The kinetic energy of PF₂⁺ from energy bounds alone

PF₂⁺ lies in the yz plane, with z pointing from P along the bisector of its two equal bonds. It has P–F = 1.54 Å and ∠FPF = 102°. Ĥ is the Coulomb Hamiltonian of 10 electrons (22 more are frozen) in 9 orbitals: 7a₁² 2b₁² 1a₂² 5b₂² 8a₁² of Hartree–Fock (RHF) in cc-pVDZ, and the span of their 4 most occupied MP2 natural virtuals. Its rounded integrals define a finite-basis problem, not the continuum one. Energies are in mEh, with totals counted from E(RHF) = −539.307 Eh. The Fock levels are 7a₁ −1047 (87% on F), 2b₁ −1026 (86% on F), 1a₂ −978 (100% on F), 5b₂ −968 (100% on F), 8a₁ −826 (69% on P), 3b₁ −13 (82% on P), 6b₂ 268, 9a₁ 481 and 2a₂ 955. Percentages are uncertified weights of orbitals on sets of like atoms and, below, of vectors in excitations i → a of the RHF determinant (only the largest are listed).

ψ is the lowest of 1368 ¹A₁ states (in C₂v), and A is the kinetic energy, ½Σp² over the 10 active electrons (in Eh). Operators are projected on these states. Enclose ⟨A⟩ in ψ from the concavity of the lowest energy of Ĥ + λA, using a sharp floor under the second level and these trial states, found anew at each λ in fixed orbitals: configuration interaction truncated by excitation rank. Bounds are rounded outwards. Widths are taken from the printed bounds; other table entries, intermediate steps and diagnostics use unrounded values.

As exceptions, the worked example's bounds on ⟨A⟩, its δ, each λ* and ratios quoted in the text come from the printed numbers. The Ritz bound U is rounded up, and Temple's L down.

Shell by shell, RHF gives 2×2.847 (7a₁) + 2×2.829 (2b₁) + 2×3.128 (1a₂) + 2×3.334 (5b₂) + 2×2.504 (8a₁) ≈ 29.28. A's spectrum lies between A₋ = 15.7 and A₊ = 50.9. With ψ as a trial state, the lowest ¹A₁ level of Ĥ + λ(A − 29.3) obeys E₀(λ) ≤ E₀(0) + λ(⟨A⟩ − 29.3). So ⟨A⟩ is enclosed by a Ritz bound U ≥ E₀(0) and Temple's L = E − σ²/(β − E) ≤ E₀(±λ), where E and σ are a trial state's mean energy and spread. β is the second level (at λ = 0, 81% 2b₁ → 3b₁) rounded down, and is proved by an untimed Cholesky factorization after lifting the lowest state. λ is in mEh per Eh.

CISDT (276 functions) has U = −83.8. At λ = 20, L = −96.43 − 99.236²/(610 + 96.43) ≈ −110.4, so ⟨A⟩ ≥ 29.3 + (−110.4 + 83.8)/20 ≈ 27.9. At λ = −20, L = −88.30 − 89.170²/(553 + 88.30) > −100.8, so ⟨A⟩ ≤ 29.3 + (−83.8 + 100.8)/20 ≈ 30.2.
λ | E | σ | β | L | ⟨A⟩
−100 | −296.3 | 94.3 | 244 | −312.8 | ≤ 31.6
−50 | −129.1 | 78.6 | 469 | −139.5 | ≤ 30.5
−20 | −88.3 | 89.2 | 553 | −100.8 | ≤ 30.2
−10 | −83.9 | 93.0 | 573 | −97.1 | ≤ 30.7
−5 | −83.3 | 94.7 | 582 | −96.8 | ≤ 31.9
0 | −83.8 | 96.1 | 589 | −97.6 | –
5 | −85.4 | 97.3 | 596 | −99.3 | ≥ 26.2
10 | −88.1 | 98.2 | 602 | −102.1 | ≥ 27.4
20 | −96.4 | 99.2 | 610 | −110.4 | ≥ 27.9
50 | −145.1 | 98.2 | 615 | −157.9 | ≥ 27.8
100 | −297.5 | 102 | 556 | −309.6 | ≥ 27.0

Summed over excited states, the uncertified curvature −E₀″(0) is χ = 2×1.79²/872 (84% 5b₂ → 6b₂) + 2×2.25²/1558 (35% 2b₁ 8a₁ → 3b₁ 9a₁) + 2×1.91²/1580 (27% 8a₁² → 6b₂²) + 2×1.90²/1723 (22% 7a₁ 2b₁ → 3b₁ 9a₁) + … ≈ 0.0423. If the uncertainty δ = U − L(0) = 13.8 and χ stayed constant, ±λ would give a width of 2δ/λ + χλ, which is least, 2.2, at λ* = √(27.6/0.0423) ≈ 26. Of the actual 2.3, rounding aside, about 52% comes from the errors of L, 39% from curvature and the rest from the error of U. Upper bounds E cannot replace L: doing so at λ = ±0.2 would claim [29.0846, 29.0931], and miss the true 29.0807.

For each trial space, trying round λ in a range set by λ*, the excitation gap and A's spread, and with the width in units of 0.201, the distance from RHF's 29.282 to the uncertified true 29.081:
trial | dimension | ms each | δ | λ* | best λ tried | lower | upper | width
RHF | 1 | <0.1 | 350 | 130 | ±50 | 19 | 43 | 120
CISD | 66 | 0.3 | 25 | 34 | ±20 | 27.5 | 31.3 | 19
CISDT | 276 | 2 | 14 | 26 | ±20 | 27.9 | 30.2 | 11
CISDTQ | 717 | 25 | 0.66 | 5.6 | ±5 | 28.85 | 29.34 | 2.4
CISDTQ5 | 1116 | 110 | 0.16 | 2.8 | ±2 | 28.95 | 29.21 | 1.3
CISDTQ56 | 1322 | 160 | 0.0031 | 0.38 | ±0.5 | 29.063 | 29.098 | 0.17

From CISDT to CISDTQ56, δ shrinks 4500-fold and the width 66-fold. The RHF value, 29.2817, is first excluded by CISDTQ5, and CISDTQ56 proves that correlation in this space lowers ⟨A⟩ by 0.183 to 0.219 Eh. Of the uncertified shift, −0.201, changes of occupation (chiefly 2b₁ −0.019, 1a₂ −0.023, 5b₂ −0.017, 3b₁ +0.033 and 9a₁ +0.020) supply 0.074. The other −0.275 is off-diagonal, A_pq times the density matrix, with its largest terms from 2b₁–3b₁ (2×1.83×(−0.0414) ≈ −0.15), 7a₁–9a₁ (2×2.19×(−0.0190) ≈ −0.083) and 5b₂–6b₂ (2×1.64×(−0.0190) ≈ −0.062).

Varying ∠FPF, with new orbitals, CISDTQ56 gives:
∠FPF | RHF value | β − U | δ | λ | lower | upper
90° | 29.4 | 682 | 0.0025 | ±0.5 | 29.196 | 29.229
102° | 29.28 | 675 | 0.0031 | ±0.5 | 29.063 | 29.098
120° | 29.18 | 648 | 0.0043 | ±0.5 | 28.950 | 28.989
140° | 29.14 | 558 | 0.0076 | ±0.5 | 28.895 | 28.946
160° | 29.13 | 427 | 0.016 | ±1 | 28.874 | 28.945

So ⟨A⟩ falls at each step up to 140°.